Exactly solvable pieces for the spin-3/2 Heisenberg model on a 1/8-depleted simple cubic lattice, J = (1, 2/3)

Spins 3/2 sit on an infinite simple cubic lattice with 1/8 of its sites removed. Its 3D cell has seven sites (A1 to A3, B, C1 to C3), and C1(0,1,0) is C1 shifted by (0,1,0) cells. Each cell's 18 bonds form two symmetry classes:
class 1, J₁ = 1: A1–C1, A1–C1(0,1,0), A1–C2, A1–C2(1,0,0), A2–C2, A2–C2(0,0,1), A2–C3, A2–C3(0,1,0), A3–C1, A3–C1(0,0,1), A3–C3, A3–C3(1,0,0) (making a connected net)
class 2, J₂ = 2/3: A1–B, A1–B(0,0,−1), A2–B, A2–B(−1,0,0), A3–B, A3–B(0,−1,0) (making a connected net)
H = Σ J Sᵢ·Sⱼ counts each bond once, with ħ = 1. Bound the ground-state energy per site, e.

Decimal bounds are rounded outwards (lower ones down, upper ones up). Gaps and percentages come from the printed numbers.

Let cₖ be the mean of ⟨S·S⟩ over class k. The classes have 12/7 and 6/7 bonds per site, so e = (12/7)c₁ + (4/7)c₂. An operator inequality on a small piece, averaged over its symmetry copies, constrains c₁ and c₂ in any state. Minimizing e under such constraints gives a lower bound. A piece's sites are numbered as listed, and a sum of spins shares its letter with its quantum number.

Single bonds allow −15/4 ≤ c₁, c₂ ≤ 9/4, so e ≥ −60/7, with the optimum c = (−15/4, −15/4).

Stars.
(a) On the four-arm star {A1, C1, C2, C1(0,1,0), C2(1,0,0)}, K = S₂+S₃+S₄+S₅ and T = S₁+K give S₁·K = (1/2)T(T+1) − (1/2)K(K+1) − 15/8, with minimum −21/2 at (K, T) = (6, 9/2) (next −9 at (5, 7/2), then −15/2 at (4, 5/2)). Its four bonds of class 1 give 4c₁ ≥ −21/2, which the last optimum's −15 violates.
(b) On the six-arm star {A1, B, C1, C2, B(0,0,−1), C1(0,1,0), C2(1,0,0)}, K = S₂+…+S₇ and T = S₁+K give S₁·K = (1/2)T(T+1) − (1/2)K(K+1) − 15/8, with minimum −15 at (K, T) = (9, 15/2) (next −27/2 at (8, 13/2), then −12 at (7, 11/2)). Its bonds 1–3, 1–4, 1–6, 1–7 (class 1) and 1–2, 1–5 (class 2) give 4c₁ + 2c₂ ≥ −15, which the last optimum's −45/2 violates.
By (a) and (b), e = (1/7)(4c₁) + (2/7)(4c₁ + 2c₂) ≥ −3/2 − 30/7 = −81/14, now at c = (−21/8, −9/4).

Complete multipartite pieces.
(c) On the square {A1, A2, B, C2} (opposite corners first), K = S₁+S₂, L = S₃+S₄ and T = K+L give K·L = (1/2)T(T+1) − (1/2)L(L+1) − (1/2)K(K+1), with minimum −12 at (K, L, T) = (3, 3, 0) (next −11 at (3, 3, 1)). Its bonds 1–4, 2–4 (class 1) and 1–3, 2–3 (class 2) give 2c₁ + 2c₂ ≥ −12, which the last optimum's −39/4 satisfies.
They gain nothing, as c = (−21/8, −9/4) still satisfies the one inequality kept for these pieces.

Trial states give upper bounds.
Put B, C1, C2 and C3 down and A1, A2 and A3 up in every cell. Then 12 of 12 and 6 of 6 bonds are antiparallel, so c = (−9/4, −9/4) and e ≤ −36/7 < −5.1428.
On each antiparallel bond, with i up and j down, now apply exp(−2iθ SˣᵢSʸⱼ), and write s = sin θ, u = cos θ. These gates commute, and a partner of spin S shortens a site's mean spin by u^(2S). Summing 2S over a site's partners gives m = 18 (A1, A2, A3, B) and 12 (C1, C2, C3). With g = uᵐ⁻¹, a gated bond's ⟨S·S⟩ is multiplied by gᵢgⱼ + s(gᵢ + gⱼ):
  c₁ = −(9/4)u²⁸ − (9/4)su¹¹ − (9/4)su¹⁷
  c₂ = −(9/4)u³⁴ − (9/2)su¹⁷
At s = 0.07, c ≈ (−2.40483, −2.37186) and e ≤ −5.4779.

Each row keeps the pieces above it, except in the last column. Gaps run from the exact fractions above to the −5.4779 of the gated state, relative to its magnitude.
pieces added | inequalities kept for these pieces (the strongest for each left side) | e ≥ | gap | e ≥ from these and single bonds
single bonds | 4 | −8.5715 | 56% | −8.5715
stars | 6 | −5.7858 | 5.6% | −5.7858
complete multipartite pieces | 1 | −5.7858 | 5.6% | −7.7143
The last column also rests on:
  for complete multipartite pieces, e = (8/7)c₁ + (2/7)(2c₁ + 2c₂) ≥ −30/7 − 24/7 = −54/7
Of the inequalities kept in all rows together, four aren't printed above, as no bound in the table needs them.

So −5.7858 ≤ e ≤ −5.4779. The gated state leaves slack 0.8807 in (a) and 0.6370 in (b). Multiplied by 1/7 and 2/7, that is 41% and 59% of the gap of 0.3079. With e ≤ −5.4779, the inequalities above force −2.625 ≤ c₁ ≤ −2.086; −3.328 ≤ c₂ ≤ −1.711.

Varying J₂ alone also uses:
  6c₂ ≥ −15, from equal weights on the six-arm star {B, A1, A2, A3, A1(0,0,1), A2(1,0,0), A3(0,1,0)}
The bound is then a broken line:
J₂ | optimal c | e ≥
0 to 1 | (−21/8, −9/4) | −9/2 − (27/14)J₂
1 to 2 | (−5/2, −5/2) | −30/7 − (15/7)J₂